The head of the 1 ← 0 band of ¹¹⁸Sn²⁸Si

For the ³Σ⁻ state of ¹¹⁸Sn²⁸Si, with electron spin ignored, let ρ = r/(2.516 Å) > 0 be the scaled bond length and z = 1 − 1/ρ. At rotational quantum number J, in cm⁻¹,

H_J = 0.1178(−d²/dρ² + J(J + 1)/ρ²) + V, V = 260100z² − 264000z³ − 318000z⁴ − 721000z⁵ + 13000000z⁶.

The constant B = 0.1178 belongs to the reduced mass 22.611 u. V was fitted to CCSD(T)/def2-TZVPP energies from 2.29 to 2.90 Å (rms error 1 cm⁻¹ about its unrounded minimum) and made to keep a single well outside that range; the rounded numbers define H_J.

Its eigenvalues are E(v, J), v = 0, 1, …. The R branch has lines R(J) = E(1, J + 1) − E(0, J). Find a J at which they stop rising and turn back, and prove it. All claims are about this model, not about experiment.

Bounds, including derived ones, are rounded outwards (lower ones down, upper ones up). Widths come from the rounded bounds, not all of which are printed.

An uncertified grid solution has rotational constants B₀ = 0.1175594 and B₁ = 0.1170761. With m = J + 1 the lines are then near 347.80 + 0.2346355m − 0.0004833m², highest at J ≈ 241.7. The centrifugal term −4Dm³, with D = 0.1178²/260100 = 5.34×10⁻⁸, moves this to 211.7, and the grid's own lines peak at J = 206. A proof needs opposite signs for

R(206) − R(205) = E(1, 207) − E(1, 206) − E(0, 206) + E(0, 205),
R(207) − R(206) = E(1, 208) − E(1, 207) − E(0, 207) + E(0, 206).

Upper bounds alone decide neither. Sharp lower bounds up to v = 1 need a rough one on v = 2. Sturm's theorem gives V ≥ 202000(z + 0.0038)² − 14 on z < 1. This Kratzer potential has the exact levels 202000·1.0038²·(1 − g/n²) − 14, with g = 202000/0.1178 = 1714770.80 and n = v + ½ + √(g + (J + ½)²). Hence E(2, 205) ≥ 5625.3 (n = 1328.019162), E(2, 206) ≥ 5671.6 (n = 1328.174563), E(2, 207) ≥ 5718.1 (n = 1328.330701) and E(2, 208) ≥ 5764.8 (n = 1328.487575).

At J = 207, the 2 functions ρ^(1447.2 + k) exp(−1415ρ), k = 0, 1, have Ritz values θ = 5137.207, 5463.897, rounded up. The residuals (H − θᵢ)φᵢ of the Ritz vectors have the Gram matrix

G ≈ [18.44, −4.936; −4.936, 71.59].

The distances to 5718.1 are d = 580.9, 254.2. Lehmann's lower bounds are the eigenvalues of the matrix form of Temple's formula,

θᵢδᵢⱼ − Gᵢⱼ/√(dᵢdⱼ) ≈ [5137.175, 0.013; 0.013, 5463.615],

namely E(0, 207) ≥ 5137.174 and E(1, 207) ≥ 5463.614.

The table's first two rows take their upper bounds from ρ^1447.2 to ρ^1448.2, times exp(−1415ρ), and each later row adds one power at either end. Widths of enclosures are relative to 2B = 0.2356, the spacing of lines near the band's origin. Bounds that are not printed are kept to 7 decimals. Lehmann's times leave out optimizing the Kratzer potential and the exponents.

lower bounds | width of E(0, 207) | width of E(1, 207) | R(206) − R(205) | R(207) − R(206) | time
Kratzer | 6820% | 18600% | [−60, 60] | [−60, 61] | 300 ms
Lehmann, 2 functions | 14% | 120% | [−0.34, 0.33] | [−0.33, 0.33] | 20 ms
Lehmann, 4 functions | 0.044% | 117% | [−0.28, 0.28] | [−0.28, 0.28] | 20 ms
Lehmann, 6 functions | 0.0038% | 0.059% | [0.00036, 0.00068] | [−0.00097, −0.00067] | 30 ms
Lehmann, 8 functions | 4.2×10⁻⁵% | 0.0015% | [0.0005124, 0.0005193] | [−0.0008283, −0.0008201] | 30 ms
Lehmann, 10 functions | 4.2×10⁻⁵% | 8.5×10⁻⁵% | [0.0005160, 0.0005165] | [−0.0008242, −0.0008237] | 40 ms

Both signs are first decided with 6 functions. The last row gives

J | E(0, J) | E(1, J + 1) | R(J)
205 | [5043.8560787, 5043.8560788] | [5417.2606327, 5417.2606328] | [373.4045539, 373.4045541]
206 | [5090.4180918, 5090.4180919] | [5463.8231620, 5463.8231622] | [373.4050701, 373.4050704]
207 | [5137.1877657, 5137.1877658] | [5510.5920120, 5510.5920121] | [373.4042462, 373.4042464]

So the R branch of ¹¹⁸Sn²⁸Si turns back at J = 206, about 25.6 cm⁻¹ above the band's origin. The rigid estimate 241.7 is 36 lines too late, and the corrected one, 211.7, is 6 lines too late.

Gaps and ratios use the printed bounds unless stated. Intermediate decimals and uncertified values are each rounded from full precision, but the formula for the lines and both estimates of J use the printed constants.